Exactly solvable pieces for the spin-3/2 Heisenberg model on the honeycomb lattice with centred hexagons, J = (1, 1/3)

Spins 3/2 sit on the infinite honeycomb lattice with centred hexagons. Its 2D cell has three sites (A1, A2, B), and A2(0,1) is A2 shifted by (0,1) cells. Each cell's nine bonds form two symmetry classes:
class 1, J₁ = 1: A1–A2, A1–A2(0,1), A1–A2(−1,1) (making a connected net)
class 2, J₂ = 1/3: A1–B, A1–B(−1,0), A1–B(−1,1), A2–B, A2–B(−1,0), A2–B(0,−1) (spokes, making a connected net)
H = Σ J Sᵢ·Sⱼ counts each bond once, with ħ = 1. Bound the ground-state energy per site, e.

Decimal bounds are rounded outwards (lower ones down, upper ones up). Gaps and percentages come from the printed numbers.

Let cₖ be the mean of ⟨S·S⟩ over class k. The classes have 1 and 2 bonds per site, so e = c₁ + (2/3)c₂. An operator inequality on a small piece, averaged over its symmetry copies, constrains c₁ and c₂ in any state. Minimizing e under such constraints gives a lower bound. A piece's sites are numbered as listed, and a sum of spins shares its letter with its quantum number.

Single bonds allow −15/4 ≤ c₁, c₂ ≤ 9/4, so e ≥ −25/4, with the optimum c = (−15/4, −15/4).

Stars.
(a) On the four-arm star {A1, A2, B, A2(0,1), A2(−1,1)}, K = S₂+S₃+S₄+S₅ and T = S₁+K give S₁·K = (1/2)T(T+1) − (1/2)K(K+1) − 15/8, with minimum −21/2 at (K, T) = (6, 9/2) (next −9 at (5, 7/2), then −15/2 at (4, 5/2)). Its bonds 1–2, 1–4, 1–5 (class 1) and 1–3 (class 2) give 3c₁ + c₂ ≥ −21/2, which the last optimum's −15 violates.
(b) On the six-arm star {A1, A2, B, A2(0,1), B(−1,0), A2(−1,1), B(−1,1)}, K = S₂+…+S₇ and T = S₁+K give S₁·K = (1/2)T(T+1) − (1/2)K(K+1) − 15/8, with minimum −15 at (K, T) = (9, 15/2) (next −27/2 at (8, 13/2), then −12 at (7, 11/2)). Its bonds 1–2, 1–4, 1–6 (class 1) and 1–3, 1–5, 1–7 (class 2) give 3c₁ + 3c₂ ≥ −15, which the last optimum's −45/2 violates.
By (a) and (b), e = (1/6)(3c₁ + c₂) + (1/6)(3c₁ + 3c₂) ≥ −7/4 − 5/2 = −17/4, now at c = (−11/4, −9/4).

Simplices.
(c) On the triangle {A1, A2, B}, T = S₁+S₂+S₃ gives S₁·S₂ + S₁·S₃ + S₂·S₃ = (1/2)T(T+1) − 45/8, with minimum −21/4 at T = 1/2 (next −15/4 at 3/2, then −5/4 at 5/2). Its bonds 1–2 (class 1) and 1–3, 2–3 (class 2) give c₁ + 2c₂ ≥ −21/4, which the last optimum's −29/4 violates.
The new optimum also rests on a piece of an earlier kind.
(d) On the three-arm star {A1, A2, A2(0,1), A2(−1,1)}, K = S₂+S₃+S₄ and T = S₁+K give S₁·K = (1/2)T(T+1) − (1/2)K(K+1) − 15/8, with minimum −33/4 at (K, T) = (9/2, 3) (next −27/4 at (7/2, 2), then −21/4 at (5/2, 1)). Its three bonds of class 1 give 3c₁ ≥ −33/4, which the last optimum's −33/4 just meets.
By (d) and (c), e = (2/9)(3c₁) + (1/3)(c₁ + 2c₂) ≥ −11/6 − 7/4 = −43/12, now at c = (−11/4, −5/4).

Complete multipartite pieces gain nothing, as c = (−11/4, −5/4) still satisfies both inequalities kept for these pieces: 4c₂ ≥ −12, from equal weights on the square {A1, A2, B, B(−1,0)} (opposite corners first); and 2c₁ + 2c₂ ≥ −12, from equal weights on the square {A1, B, A2, A2(0,1)} (opposite corners first).

Pieces with weighted inner bonds.
(e) On the 5-site piece {A1, A2(−1,1), B, A2, A2(0,1)}, K = S₄+S₅, L = S₃+K, M = S₂+L and T = S₁+M give 7S₁·M + 3S₃·K = (7/2)T(T+1) − (7/2)M(M+1) + (3/2)L(L+1) − (3/2)K(K+1) − 75/4, with minimum −63 at (K, L, M, T) = (3, 5/2, 4, 5/2) and (3, 7/2, 5, 7/2) (next −60 at (3, 3/2, 3, 3/2) and (3, 9/2, 6, 9/2)). Its bonds 1–2, 1–4, 1–5 (class 1) and 1–3, 3–4, 3–5 (class 2), counted with their weights, give 21c₁ + 13c₂ ≥ −63, which the last optimum's −74 violates.
(f) On the three-triangle windmill {A1, A2, B, A2(0,1), B(−1,1), B(−1,0), A2(−1,1)}, K = S₂+S₃, L = S₄+S₅, M = S₆+S₇, N = K+L+M and T = S₁+N give 4S₁·N + 3S₆·S₇ + 3S₄·S₅ + 3S₂·S₃ = 2T(T+1) − 2N(N+1) + (3/2)M(M+1) + (3/2)L(L+1) + (3/2)K(K+1) − 165/4, with minimum −195/4 at (K, L, M, N, T) = (1, 1, 1, 3, 3/2), (1, 1, 2, 4, 5/2), (1, 2, 2, 5, 7/2) and (2, 2, 2, 6, 9/2) (next −183/4), up to swapping like groups of sites. Its bonds 1–2, 1–4, 1–7 (class 1) and 1–3, 1–5, 1–6, 2–3, 4–5, 6–7 (class 2), counted with their weights, give 12c₁ + 21c₂ ≥ −195/4, which the last optimum's −237/4 violates.
By (e) and (f), e = (13/285)(21c₁ + 13c₂) + (1/285)(12c₁ + 21c₂) ≥ −273/95 − 13/76 = −1157/380, now at c = (−919/380, −357/380).

Trial states give upper bounds.
Point the spins in a plane, with A1 at 0°, A2 at 160°, B at 260° in every cell. Then c₁ = (9/4)cos 160° and c₂ = (9/4)cos 100°, so e ≤ −2.3747.
Put A2 down and A1 and B up in every cell. Then 3 of 3 and 3 of 6 bonds are antiparallel, so c = (−9/4, 0) and e ≤ −9/4 = −2.25.
On each antiparallel bond of class 1, with i up and j down, now apply exp(−2iθ SˣᵢSʸⱼ), and write s = sin θ, u = cos θ. These gates commute, and a partner of spin S shortens a site's mean spin by u^(2S). Summing 2S over a site's partners gives m = 9 (A1, A2) and 0 (B). With g = uᵐ⁻¹, a gated bond's ⟨S·S⟩ is multiplied by gᵢgⱼ + s(gᵢ + gⱼ), and any other's by u^(2S) for each partner that its ends don't share:
  c₁ = −(9/4)u¹⁶ − (9/2)su⁸
  c₂ = 0
At s = 0.12, c ≈ (−2.51306, 0) and e ≤ −2.5130.

Each row keeps the pieces above it, except in the last column. Gaps run from the exact fractions above to the −2.5130 of the gated state, relative to its magnitude.
pieces added | inequalities kept for these pieces (the strongest for each left side) | e ≥ | gap | e ≥ from these and single bonds
single bonds | 4 | −6.2500 | 149% | −6.2500
stars | 7 | −4.2500 | 69% | −4.2500
simplices | 1 | −3.5834 | 43% | −4.2500
complete multipartite pieces | 2 | −3.5834 | 43% | −5.2500
pieces with weighted inner bonds | 63 | −3.0448 | 21% | −3.0448
The last column also rests on:
  for simplices, e = (2/3)c₁ + (1/3)(c₁ + 2c₂) ≥ −5/2 − 7/4 = −17/4
  for complete multipartite pieces, e = (1/3)c₁ + (1/3)(2c₁ + 2c₂) ≥ −5/4 − 4 = −21/4
Of the inequalities kept in all rows together, 65 aren't printed above, as no bound in the table needs them.

So −3.0448 ≤ e ≤ −2.5130. The gated state leaves slack 10.2257 in (e) and 18.5933 in (f). Multiplied by 13/285 and 1/285, that is 88% and 12% of the gap of 0.5318. With e ≤ −2.5130, single bonds and the lettered inequalities force −2.750 ≤ c₁ ≤ −1.559; −1.431 ≤ c₂ ≤ 0.356.

Varying J₂ alone also uses:
  3c₁ + 12c₂ ≥ −93/4, from weights 2 (1–2, 1–3, 1–4, 1–5, 1–6, 1–7) and 1 (2–3, 4–5, 6–7) on the three-triangle windmill {B, A1, A2(0,1), A2, A1(1,−1), A1(1,0), A2(1,0)}
  9c₁ + 24c₂ ≥ −195/4, from weights 4 (1–2, 1–3, 1–4, 1–5, 1–6, 1–7) and 3 (2–3, 4–5, 6–7) on the three-triangle windmill {B, A1, A2(0,1), A2, A1(1,−1), A1(1,0), A2(1,0)}
The bound is then a broken line:
J₂ | optimal c | e ≥
0 to 13/42 | (−11/4, −21/52) | −11/4 − (21/26)J₂
13/42 to 7/8 | (−919/380, −357/380) | −919/380 − (357/190)J₂
7/8 to 4/3 | (−65/44, −65/44) | −65/44 − (65/22)J₂
4/3 to 2 | (−3/4, −7/4) | −3/4 − (7/2)J₂